Closed-walk bounds for the Γ-matrix Kitaev model on a four-coordinated hexagonal net, K = (1, 1, 1)

Spins 3/2, each with five anticommuting Hermitian matrices Γ that square to 1, sit on an infinite four-coordinated hexagonal net. Its 3D cell has twelve sites (A1 to A12), and A5(1,0,0) is A5 shifted by (1,0,0) cells. Each cell's 24 bonds form three symmetry classes:
class 1, K₁ = 1: A1–A5(1,0,0), A2–A10(1,1,0), A3–A6(0,−1,0), A4–A8(−1,−1,1), A7–A9(0,1,0), A11–A12(−1,0,1) (making dimers)
class 2, K₂ = 1: A1–A2, A1–A3, A2–A7, A3–A4, A4–A11, A5–A6, A5–A10, A6–A8(0,0,1), A7–A11(0,0,−1), A8–A12, A9–A10, A9–A12 (making chains)
class 3, K₃ = 1: A1–A9, A2–A12, A3–A10, A4–A5, A6–A11, A7–A8 (making dimers)
A site uses a different Γ for each of its bonds in H = Σ K ΓᵢΓⱼ. Bound the ground-state energy per site, e, without assuming a flux sector.

Bounds are rounded outwards (lower ones down, upper ones up). Gaps come from the printed bounds.

Kitaev's mapping turns H into free Majorana fermions with conserved bond signs uᵢⱼ = −uⱼᵢ = ±1. For the best signs, e = −⟨|ε|⟩/2, averaged over the eigenvalues ε of Mᵢⱼ = iKuᵢⱼ. Row sums show |ε| ≤ 4. The moments μₙ = ⟨εⁿ⟩ count closed walks, and odd loops cancel against their reverses. Let w₁, w₂, w₃, w₄, w₅, w₆ be the mean product of iu around these loops, from −1 (π flux) to 1:
w₁: A1–A2–A12–A9, six squares a cell
w₂: A1–A2–A12–A9–A10–A3, six hexagons a cell
w₃: A1–A9–A7(0,−1,0)–A2(0,−1,0)–A10(1,0,0)–A5(1,0,0), six hexagons a cell
w₄: A1–A9–A10–A3–A6(0,−1,0)–A8(0,−1,1)–A4(1,0,0)–A5(1,0,0), twelve octagons a cell
w₅: A1–A2–A12–A9–A7(0,−1,0)–A2(0,−1,0)–A10(1,0,0)–A5(1,0,0), twelve octagons a cell
w₆: A1–A2–A7–A8–A12–A9–A10–A3, six octagons a cell
With ΣK² = 4 at A1,
  μ₂ = 4
  μ₄ = 28 + 4w₁
  μ₆ = 232 + 72w₁ + 6w₂ + 6w₃
  μ₈ = 2096 + 1008w₁ + 152w₂ + 144w₃ + 16w₄ + 16w₅ + 8w₆

Cauchy–Schwarz gives e ≥ −√μ₂/2 ≥ −1.0000. An even polynomial that touches t = |ε| from above at 3/2 and 3 uses more:
  8019 + 6075t² − 432t⁴ + 16t⁶ − 13122t = (2t − 3)²(t − 3)²(99 + 36t + 4t²) ≥ 0.
Averaging gives 13122⟨|ε|⟩ ≤ 23935 − 576w₁ + 96w₂ + 96w₃, which is at most 24703, at w₁ = −1, w₂ = 1 and w₃ = 1. So e ≥ −24703/26244 > −0.9413.

For a trial sector, take u = 1 along each bond as listed, but −1 on A1–A2, A5–A10, A6–A8(0,0,1) and A3–A10, repeated in every cell. Then w₁ = −1, w₂ = 1, w₃ = 1, w₄ = −1, w₅ = −1 and w₆ = −1, and this sector has μ₄ = 24 and μ₆ = 172. Hölder's inequality gives e ≤ −√(μ₂³/μ₄)/2 ≤ −0.8164, and polynomials under |ε| of degree 8, 12 and 32 give −0.8978, −0.9146 and −0.9278. An uncertified band sum is −0.9284.

Any even polynomial above |ε| on [0, 4] bounds e from below once every loop is given its worst flux. A linear program picks one of each degree, and Sturm's theorem checks it. An entry keeps the bound of an earlier polynomial, of the same or a lower degree, where that is higher. The last two columns describe the uncertified optimum, and like the gap they use the loop relations.
degree | loop types | e ≥ | with loop relations | relative gap to −0.9278 | touches at t | w₁, w₂, w₃, w₄
2 | 0 | −1.0000 | −1.0000 | 7.8% | 2.0 | –
4 | 1 | −0.9701 | −0.9701 | 4.6% | 1.8, 4.0 | −1
6 | 3 | −0.9393 | −0.9393 | 1.2% | 1.4, 2.8 | −1, 1, 1
8 | 6 | −0.9368 | −0.9368 | 0.97% | 1.3, 2.7, 4.0 | −1, 1, 1, −1
10 | 33 | −0.9364 | −0.9316 | 0.41% | 1.1, 2.1, 2.9 | −1, 1, 1, −1
12 | 154 | −0.9364 | −0.9309 | 0.33% | 1.0, 2.0, 2.9, 4.0 | −1, 1, 1, −1
The 3620 loop relations at degree 12 are among the linear inequalities that follow when two loops' signs fix that of a third.

The best lower bound is the table's entry for degree 12 with loop relations, from a separate polynomial that isn't printed. So −0.9309 ≤ e ≤ −0.9278. At degree 12 with the loop relations, w₁ ≥ −0.88 would force e ≥ −0.9276, so over 94% of those squares have π flux; and w₂ ≤ 0.82 would force e ≥ −0.9275, so over 91% of those hexagons have zero flux; and w₃ ≤ 0.6 would force e ≥ −0.9277, so over 80% of those hexagons have zero flux. Only w₁, w₂ and w₃ were tested in this way.